A quantum dot of 23 unit cubes in three layers

Layer 1:
· · · ·
A B C D
E F G ·
· H · ·

Layer 2:
I J · ·
K L M ·
N O P ·
Q R S ·

Layer 3:
· · · ·
· · T ·
U V W ·
· · · ·

Layers are stacked along z, with x to the right and y up the page. Bound the lowest eigenvalue λ of the continuum −∇² in the union of A to W, with ψ = 0 on its surface. How much does λ rise when one cube is removed?

Bounds, including those on each rise, are rounded outwards (lower ones down, upper ones up). Gaps and rises come from the printed bounds.

Enlarging the dot lowers λ, so the enclosing 4×4×3 box gives λ ≥ π²(1/16 + 1/16 + 1/9) ≥ 2.330. The ball of the same volume 23, with a radius just under 1.7642, lies lower too (Faber–Krahn), so λ ≥ π²/1.7642² ≥ 3.171. Along a wall-to-wall chord of length ℓ, the kinetic energy is at least π²/ℓ² per unit probability. Summed over the axis-parallel chords through a point, 1/ℓ² is 1/16 + 1/9 + 1/9 = 41/144 in N and O; 1/9 + 1/9 + 1/9 = 1/3 in F, M and P; 1/16 + 1/9 + 1/4 = 61/144 in B, C, K, L and R; 1/9 + 1/9 + 1/4 = 17/36 in E, G and W; 1/16 + 1/4 + 1/4 = 9/16 in A; 1/16 + 1/9 + 1 = 169/144 in Q; and no less in D, H, I, J, S, T, U and V. So λ ≥ 41π²/144 ≥ 2.810.

A plane section, which costs at least its own lowest level (certified separately), can replace two of the chords. Each cube then pays for its section and for the chord normal to it.

normal | sections and their lower bounds | a cheapest cube | λ ≥
x | BFHJLORV 3.20; CGMPSTW 3.26; AEIKNQU 4.14; D 19.73 | B: 3.20 + π²/16 | 3.81
y | EFGNOPUVW 2.19; ABCDKLMT 3.40; HQRS 8.10; IJ 12.33 | N: 2.19 + π²/16 | 2.80
z | IJKLMNOPQRS 1.94; ABCDEFGH 3.21; TUVW 9.35 | M: 1.94 + π²/9 | 3.03

The inscribed 3×2×2 box ABCEFGKLMNOP gives λ ≤ 11π²/18 ≤ 6.032. A better trial state mixes the normalized ground states of four boxes, each extended by zero: u₁ on ABCEFGKLMNOP (3×2×2, level 6.032), u₂ on EFGNOPUVW (3×1×3, level 12.07), u₃ on KLMNOPQRS (3×3×1, level 12.07) and u₄ on BFHLOR (1×3×2, level 13.44). Where they overlap, (∫uᵢuⱼ, ∫∇uᵢ·∇uⱼ) is (0.486, 2.27) for u₁u₂ and u₁u₃; (0.580, 2.71) for u₁u₄; (0.512, 1.69) for u₂u₃; (0.415, 1.37) for u₂u₄; (0.429, 2.01) for u₃u₄. These are rounded to the safe side, and ψ = 20u₁ + 3u₂ + 3u₃ + 2u₄ has ∫ψ² ≥ 604.384 and ∫|∇ψ|² ≤ 3516.4, so λ ≤ 5.819.

Hersch's method gives each shared face its own number p, and adds p∫ψ² over that face to the energy on one side and −p∫ψ² on the other, which changes nothing in total. Each cube then separates into intervals with these Robin coefficients at their ends (∞ at walls), and λ is at least the lowest cube's level. The table gives each interval's two coefficients and its ground state, with rounded constants and coordinates measured within the cube, and adds up the exact levels, each rounded down.

cube | x ends: ground state | y | z | level ≥
A | (∞, −0.6): sin(1.05x) | (−0.3, ∞): sin(1.35(1−y)) | (∞, −0.3): sin(1.35z) | 1.10 + 1.82 + 1.82 = 4.74
B | (0.6, 0.7): cos(1.08x − 0.51) | (−0.2, ∞): sin(1.43(1−y)) | (∞, −0.5): sin(1.17z) | 1.16 + 2.05 + 1.35 = 4.56
C | (−0.7, 3.9): sin(0.475(1−x) + 0.12) | (−0.2, ∞): sin(1.43(1−y)) | (∞, −0.1): sin(1.50z) | 0.22 + 2.05 + 2.26 = 4.53
D | (−3.9, ∞): sinh(3.90(1−x)) | (∞, ∞): sin(πy) | (∞, ∞): sin(πz) | −15.19 + 9.86 + 9.86 = 4.53
E | (∞, −1): x | (∞, 0.3): sin(1.74y) | (∞, −0.4): sin(1.26z) | 3.03 + 1.59 = 4.62
F | (1, 0.8): cos(1.25x − 0.68) | (2, 0.2): sin(1.20y + 0.54) | (∞, −0.4): sin(1.26z) | 1.55 + 1.43 + 1.59 = 4.57
G | (−0.8, ∞): sin(0.759(1−x)) | (∞, 0.2): sin(1.69y) | (∞, −0.5): sin(1.17z) | 0.57 + 2.85 + 1.35 = 4.77
H | (∞, ∞): sin(πx) | (∞, −2): sinh(1.92y) | (∞, −1.4): sinh(1.14z) | 9.86 − 3.67 − 1.31 = 4.88
I | (∞, −0.9): sin(0.542x) | (−2.4, ∞): sinh(2.36(1−y)) | (∞, ∞): sin(πz) | 0.29 − 5.56 + 9.86 = 4.59
J | (0.9, ∞): sin(1.99(1−x)) | (−3, ∞): sinh(2.98(1−y)) | (∞, ∞): sin(πz) | 3.97 − 8.91 + 9.86 = 4.92
K | (∞, −0.6): sin(1.05x) | (−0.5, 2.4): sin(0.651(1−y) + 0.26) | (0.3, ∞): sin(1.74(1−z)) | 1.10 + 0.42 + 3.03 = 4.55
L | (0.6, 0.4): cos(0.956x − 0.56) | (−0.6, 3): sin(0.574(1−y) + 0.19) | (0.5, ∞): sin(1.84(1−z)) | 0.91 + 0.33 + 3.37 = 4.61
M | (−0.4, ∞): sin(1.26(1−x)) | (−0.3, ∞): sin(1.35(1−y)) | (0.1, 2.1): sin(1.15(1−z) + 0.50) | 1.59 + 1.82 + 1.33 = 4.74
N | (∞, −0.7): sin(0.921x) | (2.1, 0.5): sin(1.35y + 0.57) | (0.4, 2.6): sin(1.37(1−z) + 0.48) | 0.84 + 1.82 + 1.87 = 4.53
O | (0.7, 0.5): cos(1.04x − 0.59) | (1.6, 0.6): cos(1.31y − 0.88) | (0.4, 2.4): sin(1.35(1−z) + 0.51) | 1.08 + 1.72 + 1.81 = 4.61
P | (−0.5, ∞): sin(1.17(1−x)) | (2.2, 0.3): sin(1.28y + 0.53) | (0.5, 1.7): cos(1.29z − 0.37) | 1.35 + 1.62 + 1.66 = 4.63
Q | (∞, −1.3): sinh(0.978x) | (∞, −2.1): sinh(2.03y) | (∞, ∞): sin(πz) | −0.96 − 4.12 + 9.86 = 4.78
R | (1.3, 1.2): cos(1.43x − 0.74) | (∞, −1.6): sinh(1.43y) | (1.4, ∞): sin(2.15(1−z)) | 2.05 − 2.04 + 4.61 = 4.62
S | (−1.2, ∞): sinh(0.790(1−x)) | (∞, −2.2): sinh(2.14y) | (∞, ∞): sin(πz) | −0.63 − 4.58 + 9.86 = 4.65
T | (∞, ∞): sin(πx) | (−1.3, ∞): sinh(0.978(1−y)) | (−2.1, ∞): sinh(2.03(1−z)) | 9.86 − 0.96 − 4.12 = 4.78
U | (∞, −0.5): sin(1.17x) | (∞, ∞): sin(πy) | (−2.6, ∞): sinh(2.57(1−z)) | 1.35 + 9.86 − 6.61 = 4.60
V | (0.5, −0.1): cos(0.555x − 0.73) | (∞, ∞): sin(πy) | (−2.4, ∞): sinh(2.36(1−z)) | 0.30 + 9.86 − 5.56 = 4.60
W | (0.1, ∞): sin(1.63(1−x)) | (∞, 1.3): sin(2.12y) | (−1.7, ∞): sinh(1.55(1−z)) | 2.66 + 4.49 − 2.42 = 4.73

Hence λ ≥ 4.53, set by C, D and N, which beats the planes' 3.81. Subdividing tightens this. Each row below uses the optimal p on its grid for the lower bound, and Rayleigh–Ritz with piecewise triquadratic functions for the upper one. Graded parts grow as 1:3:5 from both ends.

parts per side | numbers p | functions | lower | upper | gap/upper | time
1 | 38 | 81 | 4.63 | 5.12 | 9.6% | 9 ms
2 equal | 428 | 1019 | 4.72 | 5.05 | 6.5% | 60 ms
4 equal | 3920 | 9879 | 4.85 | 5.01 | 3.2% | 1.5 s
4 graded | 3920 | 9879 | 4.89 | 5.00 | 2.2% | 2.0 s
6 graded | 13788 | 35411 | 4.937 | 4.991 | 1.1% | 16 s

Removing a cube can only raise λ. The same method encloses the new level, here for seven of the cubes, favouring the well-occupied ones, beside the (uncertified) probability that each held before. Rises are measured from [4.937, 4.991].

removed | probability | lower | upper | rise
B | 9.0% | 6.42 | 6.70 | 28% to 36%
E | 3.6% | 5.59 | 5.76 | 12% to 17%
F | 14% | 7.36 | 7.68 | 47% to 56%
K | 3.8% | 5.54 | 5.71 | 10% to 16%
L | 12% | 7.04 | 7.34 | 41% to 49%
N | 6.6% | 5.83 | 5.98 | 16% to 22%
O | 24% | 8.73 | 9.04 | 74% to 84%